Onsager's lower bound for Fl²³⁺

The flerovium ion Fl²³⁺ has 91 electrons and a fixed nucleus, with H = Σᵢ(−½∇ᵢ² − 114/rᵢ) + W (continuum, nonrelativistic, atomic units), where W sums 1/rᵢⱼ over 4095 pairs. Bound its lowest energy E by replacing W with a one-electron potential.

Bounds are rounded outwards (lower ones down, upper ones up). Gaps and percentages come from the printed numbers.

The Hartree–Fock determinant [Xe] 4f¹⁴ 5d¹⁰ 5f¹³ ²F° gives E ≤ −42509. Its repulsion, 14015, is a spherical Hartree energy of 14609 less X = 594 for exchange and self-interaction. Dropping W leaves hydrogenic shells with 2, 8, 18, 32 and 31 electrons, so E ≥ −114²(2/2 + 8/8 + 18/18 + 32/32 + 31/50) ≥ −60042.

Smear each electron into a unit cloud ∝ exp(−|x − xᵢ|²/s²). By Newton's theorem two clouds repel by at most 1/rᵢⱼ, and the 91 clouds minus any screening charge σ have positive Coulomb energy, a square that we drop. If σ is a sum of Gaussians with charges q and radii a,

W ≥ Σᵢu(rᵢ) − D,  u(r) = Σq erf(r/√(a² + s²))/r − 1/(√(2π)s),  D = ΣΣqq′/√(π(a² + a′²)).

The electrons are now independent, so E is at least the sum of the 91 lowest levels of −½∇² − 114/r + u, less D. One Gaussian, with q = 73.6, a = 0.17 and s = 0.044, makes u = 73.6 erf(r/√0.030836)/r − 1/(0.044√(2π)) and D = 73.6²/(0.17√(2π)) ≤ 12712.09. Sturm counts bound the levels from below, per electron: 1s² −6035.32, 2s² −1176.50, 2p⁶ −1172.07, 3s² −328.91, 3p⁶ −321.04, 3d¹⁰ −304.24, 4s² −118.18, 4p⁶ −111.78, 4d¹⁰ −97.89, 4f¹⁴ −73.58, 5s² −66.22, 5p⁶ −63.36, 5d¹⁰ −57.59, 5f¹³ −48.80, so E ≥ −31721.48 − 12712.09 ≥ −44434.

Mean radii run from 0.013 to 0.61, so let each electron take, at each r, the allowed s that makes u largest. Each row refits the parameters (the first four rows start from the later ones), and its gap is measured from −42509.

Gaussians in σ | total charge | allowed widths | E ≥ | gap | gap/X | seconds
1 | 73.6 | 0.044 | −44434 | 1925 | 3.24 | 1
5 | 91.18 | 0.035 | −43695 | 1186 | 2.00 | 1
4 | 91.1 | 0.021, 0.07 | −43293 | 784 | 1.32 | 1
5 | 90.8 | 0.016, 0.039, 0.1 | −43189 | 680 | 1.14 | 2
1 | 72.1 | all | −44102 | 1593 | 2.68 | 0.7
2 | 85.3 | all | −43215 | 706 | 1.19 | 1
3 | 89.8 | all | −43101 | 592 | 0.997 | 2
4 | 90.7 | all | −43087 | 578 | 0.973 | 3
5 | 90.9 | all | −43085 | 576 | 0.970 | 4

Of the first row's gap, more Gaussians alone remove 38%, free widths alone 17%, and both 70%.

With the single width 0.035, (q, a) = (0.78, 0.032), (4.4, 0.044), (11.6, 0.073), (32.8, 0.17), (41.6, 0.47) gives D ≤ 13942.46 and, per electron, the lower bounds 1s² −5933.09, 2s² −1110.64, 2p⁶ −1096.74, 3s² −316.56, 3p⁶ −304.80, 3d¹⁰ −278.31, 4s² −108.86, 4p⁶ −102.44, 4d¹⁰ −89.02, 4f¹⁴ −68.99, 5s² −47.28, 5p⁶ −44.35, 5d¹⁰ −38.63, 5f¹³ −31.02, so E ≥ −29751.56 − 13942.46 ≥ −43695.

The last row's (q, a) = (1.5, 0.012), (5, 0.033), (12.6, 0.077), (31.9, 0.18), (39.9, 0.47) gives D ≤ 14435.09 (the unrounded sum of self-energies near 74.8, 302, 823, 2255, 1351 and cross terms near 241, 274, 299, 144, 849, 983, 478, 2317, 1191, 2854). At a few radii, with one term for each Gaussian and the smeared electron's self-energy last, adding the terms as rounded:

r | best s | u(r) | screened charge 114 − ru
0.01 | 0.0094 | 97 + 160 + 182 + 199 + 96 − 42 = 692 | 107.1
0.02 | 0.012 | 68 + 145 + 179 + 199 + 96 − 33 = 654 | 100.9
0.05 | 0.021 | 29.9 + 92.9 + 157.3 + 193.7 + 95.3 − 19.0 = 550.1 | 86.5
0.1 | 0.033 | 15.0 + 49.9 + 114.5 + 178.8 + 94.1 − 12.1 = 440.2 | 70.0
0.2 | 0.056 | 7.5 + 25.0 + 62.8 + 138.2 + 89.7 − 7.1 = 316.1 | 50.8
0.5 | 0.14 | 3.00 + 10.00 + 25.20 + 63.68 + 67.88 − 2.85 = 166.91 | 30.5
1 | 0.32 | 1.50 + 5.00 + 12.60 + 31.90 + 39.39 − 1.25 = 89.14 | 24.9

Its lowest levels, beside those of the bare nucleus:

subshell | electrons | −114²/2n² | level ≥ | running sum
1s | 2 | −6498 | −5819.70 | −11639.40
2s | 2 | −1625 | −1077.59 | −13794.58
2p | 6 | −1625 | −1052.72 | −20110.90
3s | 2 | −722 | −308.76 | −20728.42
3p | 6 | −722 | −295.51 | −22501.48
3d | 10 | −722 | −270.11 | −25202.58
4s | 2 | −406 | −102.79 | −25408.16
4p | 6 | −406 | −96.09 | −25984.70
4d | 10 | −406 | −83.28 | −26817.50
4f | 14 | −406 | −65.13 | −27729.32
5s | 2 | −260 | −39.90 | −27809.12
5p | 6 | −260 | −36.85 | −28030.22
5d | 10 | −260 | −31.17 | −28341.92
5f | 13 | −260 | −23.66 | −28649.50

So E ≥ −28649.50 − 14435.09 ≥ −43085, and the gap of 576 is 1.4% of the upper bound's size and 4.1% of the repulsion. Deleting each Gaussian in turn, without refitting, costs 73, 379, 1149, 2998 and 1514.

Evaluating each step in the determinant splits the gap (uncertified):

source | first row | last row
smearing | 769 | 251
square: clouds about their spherical mean | 451 | 320
square: that mean minus σ | 622 | 1
the rest: orbital relaxation, mesh and rounding | 83 | 4

The hole energy, u minus the potential of σ, stands in for exchange. Per electron:

orbital | ⟨r⟩ | s there | exchange | hole energy | ratio
1s | 0.013 | 0.010 | −40.4 | −61.8 | 1.5
2s | 0.055 | 0.022 | −17.2 | −29.8 | 1.7
2p | 0.046 | 0.020 | −17.2 | −33.0 | 1.9
3s | 0.13 | 0.040 | −9.19 | −16.5 | 1.8
3p | 0.13 | 0.040 | −9.07 | −17.4 | 1.9
3d | 0.11 | 0.035 | −8.97 | −18.4 | 2.1
4s | 0.28 | 0.075 | −5.06 | −9.30 | 1.8
4p | 0.27 | 0.073 | −4.91 | −9.51 | 1.9
4d | 0.26 | 0.070 | −4.67 | −9.70 | 2.1
4f | 0.24 | 0.065 | −4.34 | −9.89 | 2.3
5s | 0.53 | 0.14 | −2.67 | −4.97 | 1.9
5p | 0.54 | 0.15 | −2.53 | −4.92 | 1.9
5d | 0.57 | 0.16 | −2.25 | −4.72 | 2.1
5f | 0.61 | 0.17 | −1.79 | −4.30 | 2.4

Summed over the determinant's electrons, hole energies overshoot exchange by 43, 120, 159, 164 and 76 in shells n = 1, 2, 3, 4 and 5. The gap is 26 times the 5f orbital's binding energy, 22.3, far too coarse for ionization energies.